A moment bootstrap for the Kondo lattice model on the simple cubic lattice at n = 1

Spin-½ electrons move on an infinite three-dimensional lattice. Each site i also has a localized spin ½, labelled i′. The bond vectors, in the lattice basis, are (1,0,0), (0,1,0), (0,0,1). Each site has six bonds.

  H = −Σ_bonds t T_ij + Σ_sites J_K S_i·S_i′,

with T_ij = Σ_σ (c†_iσ c_jσ + h.c.), q_i = n_i − 1 and S_i the spin at i. Here t = 1 and J_K = 4. There is n = 1 electron per site, and e is the ground-state energy per site. Which families of operators raise the lower bound on e most?

Bounds on e are rounded outwards (lower ones down, upper ones up). Gaps and percentages come from the rounded bounds.

For any operators O_a, the matrix ⟨O_a† O_b⟩ is positive semidefinite. The expectation values (moments) of a ground state averaged over the symmetries of H, particle–hole included, obey this. So the least energy of all symmetric moments that do, and that have the given density, is a lower bound, which a sum of squares certifies. Sites are named by position, so 100 is the site at (1,0,0). The equation of motion
  [c↑(111), H] = −[c↑(011) + c↑(101) + c↑(110) + c↑(112) + c↑(121) + c↑(211)] + 2(S(111′)·σ c(111))↑
suggests which O to try, with σ the Pauli matrices.

Positive density matrices on single bonds, kept throughout, give e ≥ −6.3544. At that optimum the amplitudes g = ⟨c†_i↑ c_j↑⟩ around the unprimed orbital of a site have Σg² = 6 × 0.4606² ≈ 1.273, above Pauli's limit ⟨n↑⟩(1 − ⟨n↑⟩) = 0.500 × 0.500 ≈ 0.250. Operators are taken from windows: those of radius 0 to 2, counted in bonds, around the site 000 hold 1, 7 and 25 sites. Taking as O every c_i and c†_i in the largest window gives −4.8746. That optimum has Σg² = 6 × 0.188² ≈ 0.212. The orbital is empty, spin up, spin down or doubly occupied with probabilities 0.053, 0.447, 0.447 and 0.053, for which Cauchy–Schwarz allows 0.447(√0.053 + √0.053)² ≈ 0.095, so no state has these moments. Adding b_iσ = (2n_i,−σ − 1)c_iσ and S_i′ c_i gives −3.6107. With windows of radius 0, 1 and 2 this bound is −6.3544, −3.6530 and −3.6107.

Upper bounds come from trial states. Uncorrelated sites, filled at random so as to minimize just the on-site terms, have energy −3. A Fermi sea among frozen local spins (hardly any net spin) gives e ≤ −2.3438. Separate rods holding 1/2 of the bonds, in matrix-product states of bond dimension 120, give e ≤ −3.2515. A gap is the distance from a lower bound to −3.2515, relative to the energy −3 + 3.2515 = 0.2515 gained over the uncorrelated sites.

Each round now tries every remaining family and keeps the best. One-site operators fill the window of radius 2, and the others that of radius 1, which has 6 bonds. Here a pair i, j is a bond; a triple i, j, k is any three connected sites; l is two bonds from i. Adjoints and all spin components are included, and an index may be primed. The 3-site ρ is the density matrix of the sites 000 001 010 and 000 001 002. A ground state also has ⟨[H, O]⟩ = 0, which is tried for number-conserving O of low degree whose equation needs no new moments. Trials above a size limit were skipped. Each entry is the rise of the rounded lower bound, in percent of the distance 0.3592 from −3.6107 to the upper bound, and 0 stands for anything under 0.05.
family | new moments at first | round 1 | round 2 | round 3 | round 4 | round 5 | round 6
{n_i, n_i², S_i S_i′, S_i, c†_i c_j} | 105 | 0 | 0 | 0 | 0 | 0 | 0
{c_i c_i, c_i c_j} | 13 | 0 | 0 | 0 | 0 | 0 | 0
q_i c_j | 22 | 0 | 0.3 | 0.3 | 0.1 | 0.1 | kept
S_i c_j | 66 | 12.4 | kept | kept | kept | kept | kept
c†_i c_j c_j | 22 | 0 | 0.2 | 0 | 0 | 0.1 | 0.2
S_i b_j | 66 | 4.0 | 1.2 | 0.5 | kept | kept | kept
c†_i c_j c_k | 119 | 0 | 0.3 | 0.1 | not tried | not tried | not tried
q_i q_j c_k | 104 | 0 | 0 | 0 | 0 | 0 | 0
c_i c_j c_k | 20 | 0 | 0 | 0 | 0 | 0 | 0
c_i c_l | 16 | 0 | 0 | 0 | 0 | 0 | 0
q_i c_l | 41 | 0 | 0 | 0.1 | 0 | 0.1 | 0.3
S_i c_l | 120 | 0 | 2.3 | kept | kept | kept | kept
3-site ρ | 774 | 0 | 0.9 | 0.4 | 0.6 | kept | kept
⟨[H, O]⟩ = 0 | 0 | no equations | 0.1 | 0 | 0 | 0 | 0
Once S_i c_j is in, the gain from S_i c_l grows from 0% to 2.3%. Once S_i c_j is in, the gain from 3-site ρ grows from 0% to 0.9%. Most of what S_i b_j offered in round 1 is also supplied by S_i c_j.

In the ladder each row adds to those above it. The last columns are some uncertified means at one optimum. Sums and limits use their unrounded values.
added | moments | largest matrix | seconds for this solve alone | lower bound | gap | S_i·S_i′ | T_ij | Σg² | its Cauchy–Schwarz limit
bonds only | 25 | 10 | <0.1 | −6.3544 | 1234% | −0.207 | 1.843 | 1.273 | 0.246
c_i | 28 | 25 | <0.1 | −4.8746 | 645% | −0.655 | 0.752 | 0.212 | 0.095
{b_i, S_i′ c_i} | 52 | 75 | 0.1 | −3.6107 | 143% | −0.617 | 0.381 | 0.054 | 0.103
S_i c_j | 118 | 99 | 0.2 | −3.5662 | 125% | −0.594 | 0.397 | 0.059 | 0.131
S_i c_l | 242 | 159 | 1 | −3.5580 | 122% | −0.598 | 0.388 | 0.056 | 0.129
S_i b_j | 346 | 183 | 2 | −3.5561 | 121% | −0.599 | 0.387 | 0.056 | 0.130
3-site ρ | 1032 | 183 | 7 | −3.5539 | 120% | −0.599 | 0.385 | 0.056 | 0.129
q_i c_j | 1052 | 195 | 7 | −3.5535 | 120% | −0.599 | 0.386 | 0.056 | 0.130
q_i c_l | 1098 | 225 | 9 | −3.5524 | 120% | −0.599 | 0.385 | 0.056 | 0.129
all the others at once | 1484 | 372 | 25 | −3.5452 | 117% | −0.605 | 0.375 | 0.053 | 0.130
A spin with six neighbours has Σ_j S_i·S_j ≥ −2. In the row 'bonds only', the unprimed orbital of a site holds a spin with probability 0.566, which allows −1.132, yet the sum is −2.080. The later rows respect this to 0.01 on that orbital.

From the bound −3.5524 after round 6, leaving out {b_i, S_i′ c_i} costs 0.3193; S_i c_j costs 0.0332; c_i costs 0.0291; S_i c_l costs 0.0058; 3-site ρ costs 0.0026; S_i b_j costs 0.0022; q_i c_j costs 0.0013; q_i c_l costs 0.0011.

The gap 0.2937 of the best bound splits among the terms of H by the difference of their uncertified means:
term | coefficient per site | mean in the bound | in the best trial state | part of the gap
S_i·S_i′ | 4 | −0.60503 | −0.68717 | −0.3286
T_ij | −3 | 0.37503 | 0.16763 | 0.6222
These approximate parts add up to 0.2936.

Result: −3.5452 ≤ e ≤ −3.2515, a gap of 117%.